Moment hierarchy for the transverse-field Ising antiferromagnet on the J₁–J₂ triangular lattice, J = (1, 0.5), h = 3.5

Spins 1/2 with Pauli matrices X, Y, Z sit on the infinite J₁–J₂ triangular lattice. Its 2D cell has one site (A), and A(1,0) is A shifted by (1,0) cells. Each cell's six bonds form two symmetry classes:
class 1, J₁ = 1: A–A(1,0), A–A(0,1), A–A(1,−1) (first neighbours, making a connected net)
class 2, J₂ = 0.5: A–A(1,1), A–A(2,−1), A–A(1,−2) (second neighbours, making separate nets)
H = Σ J ZᵢZⱼ − h Σ Xᵢ counts each bond once, with h = 3.5. Bound the ground-state energy per site, e.

Bounds and proved ranges are rounded outwards (lower ends down, upper ends up). Gaps and percentages come from the printed numbers.

Let z₁, z₂ be the means of ⟨ZZ⟩ over each class and x that of ⟨X⟩ over the sites. Then e = 3z₁ + 1.5 z₂ − 3.5 x. A site's X term anticommutes with its half of its bonds, of norm 4.5. Their squares add, so e ≥ −√(3.5² + 4.5²) ≥ −5.7009.

Any state bounds e from above. These repeat a unit along the given cell vectors, perhaps with commuting or disjoint gates on top, so that interval arithmetic can evaluate them on the infinite lattice.
optimized unit | repeated by | e ≤
one unentangled spin | (1,0) (0,1) | −3.5 + 10⁻⁶
one spin with 6 commuting gates exp(−iθSᶻSᶻ), one a bond, in local axes | (1,0) (0,1) | −3.6684
one 16-site cluster | (3,2) (2,−4) | −3.6281
one 16-site cluster joined by three 4-site gates | (3,2) (2,−4) | −3.6603

The matrix ⟨P†Q⟩ over any list of operators is positive semidefinite in every state. A ground state averaged over symmetries keeps its energy, so entries can be equated under translations and 12 point operations, and many vanish or coincide by spin symmetries and time reversal. Optimizing over the remaining entries, or moments, is a semidefinite program, whose dual certificate is verified in interval arithmetic. The list is centred on A, with 1 included, and reach is the sum of an operator's sites' distances from the centre, in bonds. For example, with A, A(1,0), A(1,1), A(−1,0) as sites 0 to 3, the matrix's real part includes
P \ Q | Z₀ | Z₁ | Z₂ | Z₃ | iY₀
Z₀ | 1 | z₁ | z₂ | z₁ | x
Z₁ | z₁ | 1 | z₁ | ⟨Z₁Z₃⟩ | 0
Z₂ | z₂ | z₁ | 1 | ⟨Z₂Z₃⟩ | 0
Z₃ | z₁ | ⟨Z₁Z₃⟩ | ⟨Z₂Z₃⟩ | 1 | 0
iY₀ | x | 0 | 0 | 0 | 1

rung | operators added (how many) | moments | e ≥ | relative gap to −3.6684 | uncertified z₁, z₂, x | seconds
1 | X, Y, Z to reach 1 (39); H's own bond strings to reach 1 (12) | 30 | −3.7268 | 1.6% | −0.10, −0.09, 0.94 | <0.1
2 | X, Y, Z to reach 2 (129); H's own bond strings to reach 2 (42) | 132 | −3.6892 | 0.57% | −0.09, −0.05, 0.96 | 0.2
3 | other Pauli strings on bonds to reach 2 (336) | 900 | −3.6845 | 0.44% | −0.09, −0.05, 0.96 | 3
4 | X, Y, Z to reach 4 (471); H's own bond strings to reach 4 (192) | 2007 | −3.6839 | 0.42% | −0.09, −0.05, 0.96 | 31

Starting from rung 3's −3.6845, each group of operators is either dropped or extended by one shell, and the extensions' gains were used to choose rung 4:
operators | e ≥ if dropped | next reach (how many) | moments | e ≥ if extended
X, Y, Z | −3.7236 | 3 (273) | 1181 | −3.6839
H's own bond strings | −3.6845 | 3 (114) | 1121 | −3.6845
other Pauli strings on bonds | −3.6892 | not run | – | –
Dropping X, Y, Z costs most, 0.0391 or 243% of that rung's gap. Of the extensions that were run, that of X, Y, Z gains most, 0.0006 or 3.7% of that rung's gap.

Rung 4 raises the −5.7009 found by hand to −3.6839, with a separate certificate that isn't printed. So −3.6839 ≤ e ≤ −3.6684, which is 0.1684 to 0.1839 below the unentangled state's −3.5. Diagonalizing 16 sites with periods (4,−4) (1,3) gives an uncertified −3.6738. Minimizing and maximizing a mean under rung 3 and e ≤ −3.6684 bounds it too.
symmetry-averaged mean | rung 4, uncertified | best trial state | proved range
z₁ | −0.085 | −0.076 | −0.113 to −0.057
z₂ | −0.046 | −0.031 | −0.086 to −0.007
x | 0.960 | 0.969 | 0.928 to 0.981
ZZ on A–A(2,0) (2 steps) | 0.049 | not run | 0.000 to 0.116
ZZ on A–A(2,1) (2 steps) | 0.001 | not run | −0.030 to 0.033
ZZ on A–A(3,1) (3 steps) | −0.007 | not run | −0.062 to 0.037
ZZ on A–A(4,0) (3 steps) | 0.003 | not run | not run
ZZ on A–A(5,0) (4 steps) | 0.001 | not run | not run

At other values of h, rung 3 and a state with commuting gates, its repeating unit and angles chosen afresh for each row, give these bounds, beside the rung's uncertified means:
h | e ≥ | e ≤ | relative gap | z₁ | z₂ | x | ZZ on A–A(2,0)
0.5 | −1.5427 | −1.5419 | 0.052% | −0.32 | −0.32 | 0.17 | 0.97
1.5 | −1.9289 | −1.8983 | 1.6% | −0.23 | −0.22 | 0.62 | 0.60
2.5 | −2.7405 | −2.7062 | 1.3% | −0.11 | −0.07 | 0.92 | 0.11
4.5 | −4.6518 | −4.6425 | 0.20% | −0.07 | −0.04 | 0.97 | 0.03
5.5 | −5.6295 | −5.6235 | 0.11% | −0.06 | −0.03 | 0.98 | 0.02
7.5 | −7.6007 | −7.5977 | 0.039% | −0.05 | −0.02 | 0.99 | 0.01